Casimir bounds for Fe₁₆ as a Möbius ladder with 8 rungs

All 16 sites are Fe³⁺ (s = 5/2). H = Σ J Sᵢ·Sⱼ over 24 bonds (model values, cm⁻¹):
J = 40 on 1–2, 1–16, 2–3, 3–4, 4–5, 5–6, 6–7, 7–8, 8–9, 9–10, 10–11, 11–12, 12–13, 13–14, 14–15, 15–16
J = 20 on 1–9, 2–10, 3–11, 4–12, 5–13, 6–14, 7–15, 8–16
Bound E₀, the lowest of its 2.8×10¹² energies, by splitting H into solvable pieces.

Bounds, including those in the coupled state's steps, are rounded outwards (lower ones down, upper ones up). Gaps, the slack and its shares come from the printed numbers.

If H is a sum of pieces, E₀ is at least the sum of their lowest eigenvalues. S(A) sums the spins on the sites A, so S(A)² = Σ s(s+1) + 2Σ Sᵢ·Sⱼ. Two such spins of sizes a and b, coupled to c (written a ⊗ b → c), have S(A)·S(B) = [c(c+1) − a(a+1) − b(b+1)]/2. Images are under the 32 symmetries generated by (2 16)(3 15)(4 14)(5 13)(6 12)(7 11)(8 10) and (1 2 3 4 5 6 7 8 9 10 11 12 13 14 15 16).

Minimizing each bond, E₀ ≥ −16×40×(5/2)×(5/2 + 1) − 8×20×(5/2)×(5/2 + 1) = −7000. That would need S₁·S(2,9,16) = −3×8.75 = −26.25, below its minimum −21.25.

A star is a site with some of its neighbours. A linear program shares the couplings among stars:
  10 S₁·S(2,9,16) ≥ −10×(5/2)×(15/2 + 1) = −212.5 [16 images]
  10 S₁·S(2,16) ≥ −10×(5/2)×(5 + 1) = −150 [16 images]
Pairs in several pieces get their full J: 4×10 = 40 on 1–2; 2×10 = 20 on 1–9 (and pairs equivalent by symmetry). So E₀ ≥ −16×212.5 − 16×150 = −5800. Bicliques such as S(1,8)·S(9,16) gain nothing.

Any state's mean energy bounds E₀ from above. A collinear state with 2, 4, 6, 8, 9, 11, 13, 15 down frustrates 1–16, 8–9 and gives −14×250 − 8×125 + 2×250 = −4000. In a coupled state Sᵢ acts as gᵢS(A) (projection theorem), with g = 1 at first. Joining A to B adds the energy K times the product S(A)·S(B), where K = Σ J gᵢgⱼ over the bonds between them:
  Align S(1,10) to 5: g = 1/2.
  Align S(2,11) to 5: g = 1/2.
  Align S(3,12) to 5: g = 1/2.
  Align S(4,13) to 5: g = 1/2.
  Align S(5,14) to 5: g = 1/2.
  Align S(8,15) to 5: g = 1/2.
  Align S(9,16) to 5: g = 1/2.
  S₇ with S(8,15), 5/2 ⊗ 5 → 5/2: product (8.75 − 8.75 − 30)/2 = −15, K = 40×(1/2) + 20×(1/2) = 30, energy −450; g scales by (8.75 − 15)/8.75 = −5/7 and 12/7.
  S(7,8,15) with S(9,16), 5/2 ⊗ 5 → 5/2: product (8.75 − 8.75 − 30)/2 = −15, K = 2×40×(1/2)×(6/7) + 20×(1/2)×(6/7) = 300/7, energy −4500/7; g scales by (8.75 − 15)/8.75 = −5/7 and 12/7.
  S(5,14) with S₆, 5 ⊗ 5/2 → 5/2: product (8.75 − 30 − 8.75)/2 = −15, K = 40×(1/2) + 20×(1/2) = 30, energy −450; g scales by (30 − 15)/8.75 = 12/7 and −5/7.
  S(4,13) with S(5,6,14), 5 ⊗ 5/2 → 5/2: product (8.75 − 30 − 8.75)/2 = −15, K = 2×40×(1/2)×(6/7) + 20×(1/2)×(6/7) = 300/7, energy −4500/7; g scales by (30 − 15)/8.75 = 12/7 and −5/7.
  S(3,12) with S(4,5,6,13,14), 5 ⊗ 5/2 → 5/2: product (8.75 − 30 − 8.75)/2 = −15, K = 2×40×(1/2)×(6/7) + 20×(1/2)×(6/7) = 300/7, energy −4500/7; g scales by (30 − 15)/8.75 = 12/7 and −5/7.
  S(1,10) with S(7,8,9,15,16), 5 ⊗ 5/2 → 5/2: product (8.75 − 30 − 8.75)/2 = −15, K = 20×(1/2)×(6/7) + 2×40×(1/2)×(6/7) = 300/7, energy −4500/7; g scales by (30 − 15)/8.75 = 12/7 and −5/7.
  S(1,7,8,9,10,15,16) with S(3,4,5,6,12,13,14), 5/2 ⊗ 5/2 → 5: product (30 − 8.75 − 8.75)/2 = 6.25, K = 40×(−125/343)×(−125/343) + 40×(150/343)×(150/343) < 12.963, energy < 81.02; g scales by 1/2 and 1/2.
  S(1,3…10,12…16) with S(2,11), 5 ⊗ 5 → 0: product (0 − 30 − 30)/2 = −30, K = 4×40×(3/7)×(1/2) + 2×20×(3/7)×(1/2) = 300/7, energy −9000/7.
So E₀ ≤ −2×450 − 4×4500/7 + 81.02 − 9000/7 < −4676.1, with S = 0.

method | certified E₀ | relative gap to −5263.5
24 bonds | ≥ −7000.0 | 33%
+ 64 stars | ≥ −5800.0 | 10%
+ 8 bicliques | ≥ −5800.0 | 10%
+ mixtures of S(A)², S(B)², S(A)·S(B) on pairs, ≤ 6 connected sites, stars or bicliques (<0.1 s) | ≥ −5800.0 | 10%
SDP, ⟨O†O⟩ ≥ 0 for O linear in the spins (8 moments, <0.1 s) | ≥ −6573.8 | 25%
SDP, O quadratic (284 moments, 0.4 s) | ≥ −5315.6 | 0.99%
collinear | ≤ −4000.0 | 24%
coupled | ≤ −4676.1 | 11%
matrix-product state (80 multiplets kept, S = 0, 5 s) | ≤ −5263.5 | 0

Uncertified ⟨Sᵢ·Sⱼ⟩, averaged over images, in the matrix-product state (coupled state in brackets): −6.60 (−5.63) on 1–2, −6.50 (−6.70) on 1–9. The last split's slack, −5263.5 + 5800 = 536.5, divides among its pieces by how far their means in that state (from unrounded correlations) exceed their minima:
piece | mean | minimum | share with images
10 S₁·S(2,16) | −132 | −150 | 54%
10 S₁·S(2,9,16) | −197 | −212.5 | 46%